Bounds on the spin states of a dimer of corner-sharing t₂g ions with four electrons

The cluster has six orbitals and four electrons, with model parameters in eV:
- ion A: orbitals xz, yz and xy at ε = 0, with yz and xy raised by 0.5; U = 2, J = 0.3
- ion B: orbitals xz, yz and xy at ε = −2, with yz and xy raised by 0.5; U = 2, J = 0.3
Each atom has Σ εᵢnᵢ + U Σ nᵢ↑nᵢ↓, plus Kanamori's (U − 5J/2)nᵢnⱼ − 2J Sᵢ·Sⱼ + J(c†ᵢ↑c†ᵢ↓cⱼ↓cⱼ↑ + h.c.) for each pair of its orbitals. The hopping −t Σσ (c†ᵢσ cⱼσ + h.c.) has t = 0.3 for A(xz)–B(xz) and A(yz)–B(yz).

E(S) is this finite model's lowest energy with total spin S, measured from −1.7 eV, the rounded minimum without hopping. Which spin is lowest, and how much of the Hilbert space does a proof need?

Bounds are rounded outwards (lower ones down, upper ones up, after a tiny safety margin that can shift even round values). Unless stated otherwise, differences and percentages come from the printed numbers.

Write n(s) for an atom with n electrons and spin s. The atomic multiplets used below are
- A: 0(0) at 0; 1(1/2) at 0 and 0.5; 2(1) at 1.6; 2(0) at 1.874, 2.2, 2.7 and 3.426; 3(1/2) at 4.917 and 6.083
- B: 1(1/2) at −1.5; 2(1) at −2.4 and −1.9; 2(0) at −1.8; 3(3/2) at −1.7; 3(1/2) at −1.083, −0.8 and 0.083; 4(1) at 1.1

Sort the states of spin S into classes by the multiplet on each atom. If a state's parts have lengths xₖ, then ⟨H⟩ ≥ Σ fₖxₖ² − 2Σ τₖₗxₖxₗ, where fₖ is class k's atomic energy and τₖₗ, for l < k, is the norm of the hopping between two classes. So this comparison matrix's lowest eigenvalue bounds E(S) from below. H also conserves the parity of the electron count in each of {A(xz), B(xz)}, {A(yz), B(yz)}, A(xy) and B(xy), so each parity sector can have its own matrix, and E(S) is at least the least of their bounds. Numerically a lowest state lies in (even, odd, even, odd) for S = 1 and 2. There the matrix has 13 classes for S = 1 and two classes for S = 2.

class | A B | f | τ to earlier rows, S = 1 | τ to earlier rows, S = 2 | x² at the bound, S = 1 | true weight
1 | 1(1/2) 3(3/2) | 0 | – | – | 0.833 | 0.872
2 | 1(1/2) 3(1/2) | 0.9 | – | no such state | 0.024 | 0.008
3 | 2(1) 2(1) | 0.9 | 0.173 to 1, 0.245 to 2 | 0.300 to 1 | 0.047 | 0.038
4 | 1(1/2) 3(1/2) | 1.117 | 0.289 to 3 | no such state | 0.013 | 0.009
5 | 2(0) 2(1) | 1.5 | 0.245 to 1, 0.173 to 2, 0.204 to 4 | no such state | 0.027 | 0.021
6 | 2(1) 2(0) | 1.5 | 0.300 to 2, 0.204 to 4 | no such state | 0.002 | 0.0008
7 | 2(0) 2(1) | 1.674 | 0.332 to 1, 0.235 to 2, 0.0161 to 4 | no such state | 0.035 | 0.033
8 | 1(1/2) 3(1/2) | 2.283 | 0.0801 to 3, 0.0566 to 5, 0.0566 to 6, 0.0583 to 7 | no such state | 0.0005 | 0.0003
9 | 2(0) 2(1) | 2.5 | 0.0566 to 4, 0.204 to 8 | no such state | 0.00003 | <10⁻⁵
10 | 0(0) 4(1) | 2.8 | 0.346 to 1, 0.245 to 2, 0.289 to 4, 0.0801 to 8 | no such state | 0.017 | 0.016
11 | 2(0) 2(1) | 3.226 | 0.0988 to 1, 0.0698 to 2, 0.0543 to 4, 0.196 to 8 | no such state | 0.001 | 0.0009
12 | 3(1/2) 1(1/2) | 5.117 | 0.289 to 3, 0.204 to 5, 0.204 to 6, 0.293 to 7, 0.0566 to 9, 0.0282 to 11 | no such state | 0.0009 | 0.0008
13 | 3(1/2) 1(1/2) | 6.283 | 0.0801 to 3, 0.0566 to 5, 0.0566 to 6, 0.0185 to 7, 0.204 to 9, 0.219 to 11 | no such state | 0.00004 | 0.00003

With their entries unrounded, the matrices' lowest eigenvalues are at least −0.2063 and −0.0909. Next, keep all states below a cut in f. Alone they give an upper bound. Keeping their coupling to the rest, whose own block is replaced by floors from its comparison matrix, gives a lower bound. For S = 1 the cuts keep 12, 71 and 96 of 105 states. The last row is a verified diagonalization, and the others took 0.2 s in all.

method | E(1) | E(2)
classes by charge alone | ≥ −0.385 | ≥ −0.175
classes by multiplet | ≥ −0.217 | ≥ −0.093
classes by multiplet and parity | ≥ −0.207 | ≥ −0.091
cut at 1 eV | [−0.207, −0.034] | [−0.091, −0.090]
cut at 3 eV | [−0.189, −0.181] | [−0.091, −0.090]
cut at 6 eV | [−0.189, −0.188] | [−0.091, −0.090]
all states | [−0.1887, −0.1886] | [−0.0909, −0.0908]

For S = 1 the multiplet bound in the sector shown misses the last row's upper end by 0.0177 eV, or 9.4% of |E(1)|, which measures the gain from hopping. Making the true state's couplings between classes all negative accounts for 49% of the unrounded slack; that part is interference around loops of classes. The ground state is a triplet, as the same diagonalization puts the spins not shown at or above 0.31 eV, and the quintet is 97.7 to 97.9 meV higher. Given its upper bound, the rows down to classes by charge alone already exclude the other spin shown.

With every hopping scaled, the bound by multiplet and parity and a numerical eigenvector give these brackets.

factor | E(1) | E(2) | width/|E(1)|
0.25 | [−0.01167, −0.01158] | [−0.00621, −0.00620] | 0.78%
0.5 | [−0.0479, −0.0465] | [−0.02435, −0.02434] | 3.0%
1.5 | [−0.489, −0.422] | [−0.18640, −0.18639] | 16%
2 | [−0.861, −0.728] | [−0.30001, −0.29999] | 18%